Certified correlations of the spin-(3/2, ½, 3/2) Heisenberg chain of linked triangles

Each cell n ∈ ℤ has spins aₙ, bₙ and cₙ of lengths 3/2, ½ and 3/2 (ħ = 1), and

H = Σₙ [aₙ·bₙ + bₙ·cₙ + aₙ·cₙ + 2 cₙ·aₙ₊₁].

Bound the mean of O = (cₙ·aₙ₊₁)², averaged over n, in every ground state, and then other correlations.

Bounds, including those on probabilities, are rounded outwards (lower ones down, upper ones up). Widths and probabilities come from the printed bounds.

The spectrum of O runs from 0.5625 to 14.0625. A matrix-product state of bond dimension χ = 48 has energy at most U = −8.9883 per cell. A ground state of H is a trial state for H + tΣₙO, so if that operator's energy is at least L(t), then t⟨O⟩ ≥ L(t) − U.

For t = 0.25, that operator is the sum of the translates of

K = a₂·b₂ + b₂·c₂ + a₂·c₂ + c₁·a₂ + c₂·a₃ + 0.125 (c₁·a₂)² + 0.125 (c₂·a₃)².

The lowest sectors of K begin at −6.79003 for total spin ½, −6.650 for 3/2 and −6.063 for 5/2. So ⟨O⟩ ≥ (−6.791 + 8.9883)/0.25 ≥ 8.789.

For t = −0.5, take

K = a₂·b₂ + b₂·c₂ + a₂·c₂ + c₁·a₂ + c₂·a₃ − 0.25 (c₁·a₂)² − 0.25 (c₂·a₃)².

The lowest sectors of K begin at −15.6721 for total spin ½, −13.900 for 3/2 and −10.956 for 5/2. So ⟨O⟩ ≤ (−15.673 + 8.9883)/(−0.5) ≤ 13.370.

Averaged over translations, any state's density matrix on the consecutive sites a₁, b₁, c₁, a₂, b₂, c₂, a₃ (written a₁…a₃) has equal marginals on its first and last four spins. Minimizing the energy over all such matrices, at round values of t picked with hindsight from the optimization below, gives:

t | L(t) | ⟨O⟩
−0.5 | −15.436 | ≤ 12.896
−0.2 | −11.5713 | ≤ 12.915
−0.1 | −10.3514 | ≤ 13.631
0.1 | −8.0971 | ≥ 8.912
0.2 | −7.0919 | ≥ 9.482
0.5 | −4.682 | ≥ 8.612

With t optimized for each side (in places only coarsely), and shown rounded, the interval closes as follows. Each row rests on separate certificates, which are not printed. Widths are fractions of the operator's spectral range.

best cluster tried of each length, by L(0) | L(0) | best t found (lower, upper) | ⟨O⟩ | width | time
a₁…a₂ | −9.804 | 0.3712, −2.9 | 8.105 to 14.023 | 44% | 0.8 s
c₁…a₃ | −9.435 | 0.3115, −0.674 | 8.871 to 13.332 | 33% | 0.2 s
a₁…c₂ | −9.435 | 0.30577, −0.674 | 8.869 to 13.332 | 33% | 0.3 s
a₁…a₃ | −9.188 | 0.2136, −0.313 | 9.486 to 12.813 | 25% | 2 s

Without any U, a₁…a₃ allows 0.5625 to 14.0625; with U = −6.87499 (χ = 1), 4.509 to 14.0625; with U = −8.437 (χ = 2), 7.690 to 13.734; with U = −8.865 (χ = 4), 8.975 to 13.138; with U = −8.952 (χ = 8), 9.323 to 12.922.

The same method bounds other means. The last two columns, from the density matrix that gives L(0) and from the trial state, are uncertified.

operator | spectral range | proved on a₁…a₃ | width | at L(0) | trial state
aₙ·bₙ | 2 | −1.080 to 0.451 | 77% | −0.476 | −0.280
aₙ·cₙ | 6 | −2.707 to −1.068 | 27% | −2.025 | −1.964
cₙ·aₙ₊₁ | 6 | −3.552 to −2.936 | 10% | −3.292 | −3.232
(cₙ·aₙ₊₁)² | 13.5 | 9.486 to 12.813 | 25% | 11.300 | 10.938
bₙ·aₙ₊₁ | 2 | −0.715 to 0.626 | 67% | 0.081 | 0.231
aₙ·aₙ₊₁ | 6 | 0.818 to 2.097 | 21% | 1.616 | 1.486
bₙ·bₙ₊₁ | 1 | −0.747 to 0.25 | 99.7% | −0.301 | −0.319
aₙ·bₙ₊₁ | 2 | −1.237 to 0.667 | 95% | −0.374 | −0.012
cₙ·aₙ₊₂ | 6 | −2.442 to −0.782 | 28% | −1.668 | −1.344

These averages over n have consequences. The spins aₙ and bₙ add up to 1 with mean probability 14.9 to 91.5%. The spins cₙ and aₙ₊₁ are entangled for at least some n, as −2.936 < −2.25, the limit for separable states. The signs of ⟨aₙ·bₙ⟩, ⟨bₙ·aₙ₊₁⟩, ⟨bₙ·bₙ₊₁⟩ and ⟨aₙ·bₙ₊₁⟩ stay open.